Glauber dynamics of a lattice gas on the anisotropic honeycomb lattice

Every site of the anisotropic honeycomb lattice (each site has 2 zigzag bonds and 1 vertical bond) has a particle (●) or none (○). A configuration's weight has a factor 1/3 per zigzag bond with both ends occupied, 3 per vertical bond with both ends occupied and 3/2 per particle. At rate 1 each site is redrawn given the rest. Bound the generator's least nonzero decay rate Δ, for all large periodic systems whose sides are multiples of 6 cells.

All bounds and ranges are rounded outwards (lower limits down, upper ones up). The percentage width comes from the printed bounds.

Dobrushin's bound. A one-site difference between two coupled copies heals at rate 1. It spreads to a neighbour no faster than its influence, the total variation by which it changes that neighbour's law. So Δ ≥ 1 − Σ influence. Throughout, outside neighbours are treated as independent, even if shared or adjacent, which only adds cases. A site's law, as one neighbour (the partner) changes, with one row for each value of its odds:
other neighbours | odds ●:○ without the partner | P(●) if the partner is ●, ○ | influence
zigzag bond:
zigzag ●, vertical ● | 3:2 | 1/3, 3/5 | 4/15
zigzag ●, vertical ○ | 1:2 | 1/7, 1/3 | 4/21
zigzag ○, vertical ● | 9:2 | 3/5, 9/11 | 12/55
vertical bond:
zigzag ●● | 1:6 | 1/3, 1/7 | 4/21
zigzag ●○ | 1:2 | 3/5, 1/3 | 4/15
zigzag ○○ | 3:2 | 9/11, 3/5 | 12/55
Here 1 − (2·4/15 + 1·4/15) gives Δ ≥ 1/5.

Pairs. Minus the generator is a sum H of projectors hₓ = 1 − (conditional average over site x), which commute unless adjacent, so H² ≥ H + Σ{h,h′} over bonds. Also {h,h′} ≥ −c(h + h′), with c the two sites' maximal correlation given the rest. The largest distinct values:
bond | their odds without each other | joint weights | c²
zigzag | 3:2, 3:2 | [[3,6], [6,4]] | 24²/(9·10·9·10) = 16/225
vertical | 1:2, 1:2 | [[3,2], [2,4]] | 8²/(5·6·5·6) = 16/225
So the largest c on each bond equals the largest influence, and this gains nothing on Dobrushin.

The coefficient of h may depend on the other sites, which h leaves alone. An exact check shows {h,h′} + ah + a′h′ ≥ 0 with these a, listed by the site's odds without its partner, for partner ●, ○:
zigzag bond: 3:2 → 0.27, 0.27; 9:2 → 0.22, 0.23; 1:2 → 0.27, 0.18
vertical bond: 1:6 → 0.21, 0.21; 3:2 → 0.29, 0.2; 1:2 → 0.25, 0.29
Over its bonds, a site's a add up to 2·0.27 + 0.21 = 0.75 amid zigzag ●●, vertical ●; 2·0.27 + 0.21 = 0.75 amid zigzag ●●, vertical ○; 0.27 + 0.22 + 0.25 = 0.74 amid zigzag ●○, vertical ●; 0.27 + 0.18 + 0.29 = 0.74 amid zigzag ●○, vertical ○; 2·0.23 + 0.29 = 0.75 amid zigzag ○○, vertical ●; 2·0.27 + 0.2 = 0.74 amid zigzag ○○, vertical ○. The largest possible sum is 0.75, so Δ ≥ 0.25.

Clusters. A semidefinite program shares the products in H² among the bonds and the connected sets of k sites, so that each set's Σb{h,h′} + Σah is ≥ 0 for every boundary. Then Δ ≥ 1 − Σa, summed over the sets that contain a site.
k | shapes | boundary cases | Δ ≥ (each a constant) | Δ ≥ (each a depends on the neighbours) | unknowns in the latter | seconds
2 | 2 | 12 | 0.199 | 0.271 | 12 | 0.04
3 | 2 | 42 | 0.241 | 0.286 | 49 | 0.1
4 | 5 | 129 | 0.266 | 0.289 | 122 | 1
5 | 8 | 456 | 0.276 | 0.292 | 323 | 24
Without the positive products of non-neighbours, k = 5 gives 0.285.

Upper bound. Δ ≤ ⟨H²⟩/⟨H⟩ for any test function. Take Σεₓuₓ, with u = 1, 0 on ●, ○ and ε changing sign across zigzag bonds only. With dₓ = hₓuₓ, the ratio is 1 + 2Σ_bonds Re(ε*ε′)⟨dd′⟩/Σ_sites |ε|²⟨d²⟩. Each average lies between its extremes over all boundary conditions of a surrounding patch:
patch | ⟨d²⟩ | ⟨dd′⟩ zigzag | ⟨dd′⟩ vertical | Δ ≤
6 sites (0.01 s) | 0.182 to 0.213 | 0.0426 to 0.0512 | −0.0506 to −0.0401 | 0.412
10 sites (0.02 s) | 0.193 to 0.207 | 0.0443 to 0.0494 | −0.0494 to −0.0428 | 0.366
14 sites (0.03 s) | 0.197 to 0.204 | 0.0461 to 0.0482 | −0.048 to −0.0451 | 0.327
20 sites (0.7 s) | 0.199 to 0.204 | 0.0464 to 0.0476 | −0.0477 to −0.0461 | 0.320
Per cell, the last is 1 + (−4·0.0464 − 2·0.0461)/(2·0.204). So 0.292 ≤ Δ ≤ 0.320, a width of 8.8% of the upper bound.